A lower bound worked in full for isocyanophosphaethyne (CNCP), (4e, 4o)

The model geometry is linear, with these bond lengths in Å: C1–P 1.55; C1–N 1.30; C2–N 1.19. H is the Coulomb Hamiltonian of 4 electrons in the 4 natural orbitals of a ¹A₁ CASSCF/def2-SVP solution, with 15 inner orbitals (10 a₁, 2 b₁, 3 b₂) kept full.

Orbitals (C2v labels; main atomic weights):
1 (a₁): σ on C2; C2 2s 64%, C2 2p 35%
2 (b₁): π(C2–N); N 2p 62%, C2 2p 32%
3 (b₁): π*(C2–N); C2 2p 66%, N 2p 30%
4 (b₂): π*(C2–N); C2 2p 69%, N 2p 18%

With E_pq = Σ_σ a†_pσ a_qσ, and leaving out the constant energy of the nuclei and inner orbitals, H = Σ h_pq E_pq + ½ Σ (pq|rs)(E_pq E_rs − δ_qr E_ps). The integrals below, rounded to whole millihartrees (mEh), define this finite model, whose lower bounds say nothing about the continuum. Those not related to them by permutation symmetry are zero.
h₁₁ = −1886, h₂₂ = −1770, h₃₃ = −1492, h₄₄ = −1480, h₂₃ = −116
(11|11) = 634, (22|22) = 525, (33|33) = 544, (44|44) = 574, (11|22) = 367, (11|33) = 476, (11|44) = 563, (22|33) = 499, (22|44) = 402, (33|44) = 478
(12|12) = 22, (13|13) = 68, (14|14) = 110, (23|23) = 140, (24|24) = 9, (34|34) = 20
(11|23) = 114, (12|13) = 36, (22|23) = −66, (23|33) = 4, (23|44) = 72, (24|34) = 7

Enclose its lowest singlet energy E by a trial state and a certificate short enough to check.

Energy bounds are rounded outwards (lower ones down, upper ones up), and floors on eigenvalues and the certificate's constant are rounded down. Gaps come from the printed energies.

The determinant Φ with occupations |2200⟩ has E₀ = 2h₁₁ + 2h₂₂ + (11|11) + (22|22) + 4(11|22) − 2(12|12) = −4729. These orthogonal functions have its spin:
E₃₂²Φ/2, with coupling to Φ (23|23) = 140, lies −2h₂₂ + 2h₃₃ − (22|22) + (33|33) − 4(11|22) + 4(11|33) + 2(12|12) − 2(13|13) = 919 above it
E₄₁²Φ/2, with coupling to Φ (14|14) = 110, lies −2h₁₁ + 2h₄₄ − (11|11) + (44|44) − 4(11|22) + 4(22|44) + 2(12|12) − 2(24|24) = 918 above it
E₃₁²Φ/2, with coupling to Φ (13|13) = 68
E₃₁²E₄₂²Φ/4, with coupling to Φ 0
On Φ and these, H − E₀ has the lower triangle [0; 140, 919; 110, 0, 918; 68, 22, 20, 990; 0, 110, 140, 9, 1775]. The coefficients 1, −0.15, −0.12, −0.06, 0.02 give E ≤ −4729 − 39.0589/1.0409 ≤ −4766.52. Full CI, which is numerically exact, gives E ≤ −4766.610, so the correlation energy E₀ − E is 37.610 mEh.

On 4 electrons, H is a sum over pairs of K = (h + h′)/3 + v, where h and h′ act on the pair's two electrons and v is their repulsion. A singlet has on average 3 singlet and 3 triplet pairs. Each costs at least K's lowest eigenvalue for its spin (the D condition). The normalized pair 11 has 2×(−1886)/3 + 634 = −623.3, and 12 has (−1886 − 1770)/3 + 367 ± 22. Here are K's blocks, as rounded lower triangles, each with a floor on its eigenvalues that was proved by exact elimination.
Singlet 11, 22, 23, 33, 44: [−623.3; 22.0, −655.0; 50.9, −148.0, −448.3; 68.0, 140.0, −49.0, −450.7; 110.0, 9.0, 9.9, 20.0, −412.7] ≥ −770.1
Singlet 12, 13: [−829.7; 111.3, −582.0] ≥ −872.4
Singlet 14: −449.0
Singlet 24, 34: [−672.3; 40.3, −492.7] ≥ −681.0
Triplet 12, 13: [−873.7; 39.3, −718.0] ≥ −883.1
Triplet 14: −669.0
Triplet 23: at least −728.4
Triplet 24, 34: [−690.3; 26.3, −532.7] ≥ −694.7
So E ≥ −3×872.4 − 3×883.1 = −5266.5, a gap of 1329% of the correlation energy.

Holes give the Q condition. The full shell has the Fock elements F₁₁ = −1886 + 634 + 2×367 − 22 + 2×476 − 68 + 2×563 − 110 = 1360, F₂₂ = −1770 + 525 + 2×367 − 22 + 2×499 − 140 + 2×402 − 9 = 1120, F₃₃ = −1492 + 544 + 2×476 − 68 + 2×499 − 140 + 2×478 − 20 = 1730, F₄₄ = −1480 + 574 + 2×563 − 110 + 2×402 − 9 + 2×478 − 20 = 1841 and F₂₃ = 151, and the energy tr(h + F) = −577. Its 4 holes have −F for h and the same repulsion, and form 3 singlet and 3 triplet pairs.
Singlet 11, 22, 23, 33, 44: [−272.7; 22.0, −221.7; 50.9, −164.5, −311.0; 68.0, 140.0, −65.5, −609.3; 110.0, 9.0, 9.9, 20.0, −653.3] ≥ −682.9
Singlet 12, 13: [−437.7; 99.7, −486.0] ≥ −564.5
Singlet 14: −394.0
Singlet 24, 34: [−576.0; 28.7, −692.3] ≥ −699.1
Triplet 12, 13: [−481.7; 27.7, −622.0] ≥ −627.3
Triplet 14: −614.0
Triplet 23: −591.0
Triplet 24, 34: [−594.0; 14.7, −732.3] ≥ −733.9
So E ≥ −577 − 3×699.1 − 3×733.9 = −4876.0, a gap of 291%.

Subtracting squares first does better. Let γ_pq = ⟨E_pq⟩ and Γ_pq,rs = Σ_στ ⟨a†_pσ a†_qτ a_sτ a_rσ⟩ = Γ_qp,sr = Γ_rs,pq in a real state, so that ⟨H⟩ = Σ h_pq γ_pq + ½ Σ (pr|qs) Γ_pq,rs. ‖B‖² is ⟨B†B⟩ summed over any spin components, P†_pq = a†_p↑a†_q↓ + a†_q↑a†_p↓ (one term if p = q), and σ_pq = a†_p σ a_q with Pauli's matrices.
s₁ = ‖P†₂₂ − 0.43P†₂₃ + 0.15P†₃₃‖² = 1.3923 − 1.1849γ₂₂ − 0.2074γ₃₃ + 0.989γ₂₃ + 0.5Γ₂₂,₂₂ + 0.1849Γ₂₃,₂₃ + 0.1849Γ₂₃,₃₂ + 0.01125Γ₃₃,₃₃ − 0.86Γ₂₂,₂₃ + 0.15Γ₂₂,₃₃ − 0.129Γ₂₃,₃₃
s₂ = ‖σ₂₂‖² = 3γ₂₂ − 3Γ₂₂,₂₂
s₃ = ‖P†₁₁ + 0.13P†₄₄ + 0.06P†₂₃ + 0.06P†₃₃‖² = 1.0277 − γ₁₁ − 0.0036γ₂₂ − 0.0072γ₃₃ − 0.0169γ₄₄ − 0.0072γ₂₃ + 0.5Γ₁₁,₁₁ + 0.0036Γ₂₃,₂₃ + 0.0036Γ₂₃,₃₂ + 0.0018Γ₃₃,₃₃ + 0.00845Γ₄₄,₄₄ + 0.12Γ₁₁,₂₃ + 0.06Γ₁₁,₃₃ + 0.13Γ₁₁,₄₄ + 0.0072Γ₂₃,₃₃ + 0.0156Γ₂₃,₄₄ + 0.0078Γ₃₃,₄₄
s₄ = ‖σ₁₁ − 0.79σ₂₃ + 0.12σ₃₂‖² = 3γ₁₁ + 0.0432γ₂₂ + 1.8723γ₃₃ − 3Γ₁₁,₁₁ − 1.277Γ₂₃,₂₃ − 0.6385Γ₂₃,₃₂ + 1.34Γ₁₂,₁₃ + 2.68Γ₁₂,₃₁ + 0.5688Γ₂₂,₃₃
s₅ = ‖σ₂₃ + 0.81σ₁₁ − 0.15σ₃₂‖² = 1.9683γ₁₁ + 0.0675γ₂₂ + 3γ₃₃ − 1.9683Γ₁₁,₁₁ − 2.045Γ₂₃,₂₃ − 1.0225Γ₂₃,₃₂ − 1.377Γ₁₂,₁₃ − 2.754Γ₁₂,₃₁ + 0.9Γ₂₂,₃₃
s₆ = ‖σ₃₃ − 0.31σ₁₁‖² = 0.2883γ₁₁ + 3γ₃₃ − 0.2883Γ₁₁,₁₁ + 0.62Γ₁₃,₁₃ + 1.24Γ₁₃,₃₁ − 3Γ₃₃,₃₃
s₇ = ‖P†₁₁ + 0.59P†₂₂ + 0.15P†₃₃ + 0.14P†₄₄‖² = 1.3902 − γ₁₁ − 0.3481γ₂₂ − 0.0225γ₃₃ − 0.0196γ₄₄ + 0.5Γ₁₁,₁₁ + 0.17405Γ₂₂,₂₂ + 0.01125Γ₃₃,₃₃ + 0.0098Γ₄₄,₄₄ + 0.59Γ₁₁,₂₂ + 0.15Γ₁₁,₃₃ + 0.14Γ₁₁,₄₄ + 0.0885Γ₂₂,₃₃ + 0.0826Γ₂₂,₄₄ + 0.021Γ₃₃,₄₄
s₈ = ‖E₂₃ + 0.17E₁₁ − 0.16E₂₂ + 0.15E₃₂‖² = 0.0289γ₁₁ + 0.0481γ₂₂ + γ₃₃ − 0.32γ₂₃ + 0.0289Γ₁₁,₁₁ − 0.0544Γ₁₂,₁₂ + 0.0256Γ₂₂,₂₂ + 1.0225Γ₂₃,₃₂ + 0.391Γ₁₂,₁₃ − 0.368Γ₂₂,₂₃ + 0.3Γ₂₂,₃₃
s₉ = ‖σ₁₁ + 0.31σ₃₃‖² = 3γ₁₁ + 0.2883γ₃₃ − 3Γ₁₁,₁₁ − 0.62Γ₁₃,₁₃ − 1.24Γ₁₃,₃₁ − 0.2883Γ₃₃,₃₃

In ⟨H⟩ − 295s₁ − 36.3s₂ − 643s₃ − 37.2s₄ − 10s₅ − 52.9s₆ − 30s₇ − 67s₈ − 18.8s₉, these coefficients change:
constant: −1.3923×295 − 1.0277×643 − 1.3902×30 ≥ −1113.25
γ₁₁: −1886 + 643 − 3×37.2 − 1.9683×10 − 0.2883×52.9 + 30 − 0.0289×67 − 3×18.8 ≈ −1417.87
γ₂₂: −1770 + 1.1849×295 − 3×36.3 + 0.0036×643 − 0.0432×37.2 − 0.0675×10 + 0.3481×30 − 0.0481×67 ≈ −1522.1
γ₃₃: −1492 + 0.2074×295 + 0.0072×643 − 1.8723×37.2 − 3×10 − 3×52.9 + 0.0225×30 − 67 − 0.2883×18.8 ≈ −1756.28
γ₄₄: −1480 + 0.0169×643 + 0.0196×30 ≈ −1468.55
γ₂₃: −232 − 0.989×295 + 0.0072×643 + 0.32×67 ≈ −497.69
Γ₁₁,₁₁: 317 − 0.5×643 + 3×37.2 + 1.9683×10 + 0.2883×52.9 − 0.5×30 − 0.0289×67 + 3×18.8 ≈ 181.5
Γ₁₂,₁₂: 367 + 0.0544×67 ≈ 370.64
Γ₁₃,₁₃: 476 − 0.62×52.9 + 0.62×18.8 ≈ 454.86
Γ₁₃,₃₁: 68 − 1.24×52.9 + 1.24×18.8 ≈ 25.72
Γ₂₂,₂₂: 262.5 − 0.5×295 + 3×36.3 − 0.17405×30 − 0.0256×67 ≈ 216.96
Γ₂₃,₂₃: 499 − 0.1849×295 − 0.0036×643 + 1.277×37.2 + 2.045×10 ≈ 510.09
Γ₂₃,₃₂: 140 − 0.1849×295 − 0.0036×643 + 0.6385×37.2 + 1.0225×10 − 1.0225×67 ≈ 48.61
Γ₃₃,₃₃: 272 − 0.01125×295 − 0.0018×643 + 3×52.9 − 0.01125×30 + 0.2883×18.8 ≈ 431.31
Γ₄₄,₄₄: 287 − 0.00845×643 − 0.0098×30 ≈ 281.27
Γ₁₁,₂₂: 22 − 0.59×30 = 4.3
Γ₁₁,₂₃: 72 − 0.12×643 = −5.16
Γ₁₁,₃₃: 68 − 0.06×643 − 0.15×30 = 24.92
Γ₁₁,₄₄: 110 − 0.13×643 − 0.14×30 = 22.21
Γ₁₂,₁₃: 228 − 1.34×37.2 + 1.377×10 − 0.391×67 ≈ 165.73
Γ₁₂,₃₁: 72 − 2.68×37.2 + 2.754×10 ≈ −0.16
Γ₂₂,₂₃: −132 + 0.86×295 + 0.368×67 ≈ 146.36
Γ₂₂,₃₃: 140 − 0.15×295 − 0.5688×37.2 − 0.9×10 − 0.0885×30 − 0.3×67 ≈ 42.84
Γ₂₂,₄₄: 9 − 0.0826×30 ≈ 6.52
Γ₂₃,₃₃: 8 + 0.129×295 − 0.0072×643 ≈ 41.43
Γ₂₃,₄₄: 14 − 0.0156×643 ≈ 3.97
Γ₃₃,₄₄: 20 − 0.0078×643 − 0.021×30 ≈ 14.35
Sharing each, unrounded, among its equal moments gives new integrals, and a new K.
Singlet 11, 22, 23, 33, 44: [−582.25; 4.30, −580.81; −3.65, −13.82, −534.09; 24.92, 42.84, −88.01, −308.24; 22.21, 6.52, 2.81, 14.35, −416.48] ≥ −587.51
Singlet 12, 13: [−587.35; −0.16, −577.48] ≥ −587.36
Singlet 14: at least −289.14
Singlet 24, 34: [−585.88; −3.95, −576.94] ≥ −587.38
Triplet 12, 13: [−631.35; −0.01, −628.91] ≥ −631.36
Triplet 14: at least −509.14
Triplet 23: at least −631.31
Triplet 24, 34: [−603.88; −17.95, −616.94] ≥ −629.52
So E ≥ −1113.25 − 3×587.51 − 3×631.36 = −4769.86, a gap of 8.6%, and with the short trial state −4769.86 ≤ E ≤ −4766.52.

What each square buys, with the weights optimized afresh each time:
square | E ≥ with those up to it | E ≥ with all but it
s₁ | −4913.1 | −4911.7
s₂ | −4892.7 | −4854.1
s₃ | −4855.0 | −4887.2
s₄ | −4814.3 | −4807.4
s₅ | −4806.0 | −4773.5
s₆ | −4804.1 | −4801.3
s₇ | −4775.0 | −4803.0
s₈ | −4771.0 | −4775.0
s₉ | −4769.4 | −4771.0

A semidefinite program over all squares of aa, a†a† and a†a (DQG) certifies −4767.526 (a gap of 2.4%, in 0.02 s). Adding T1 and T2′, the sums of two squares of cubic operators whose three-electron terms cancel, gives −4766.611 (exact but for rounding).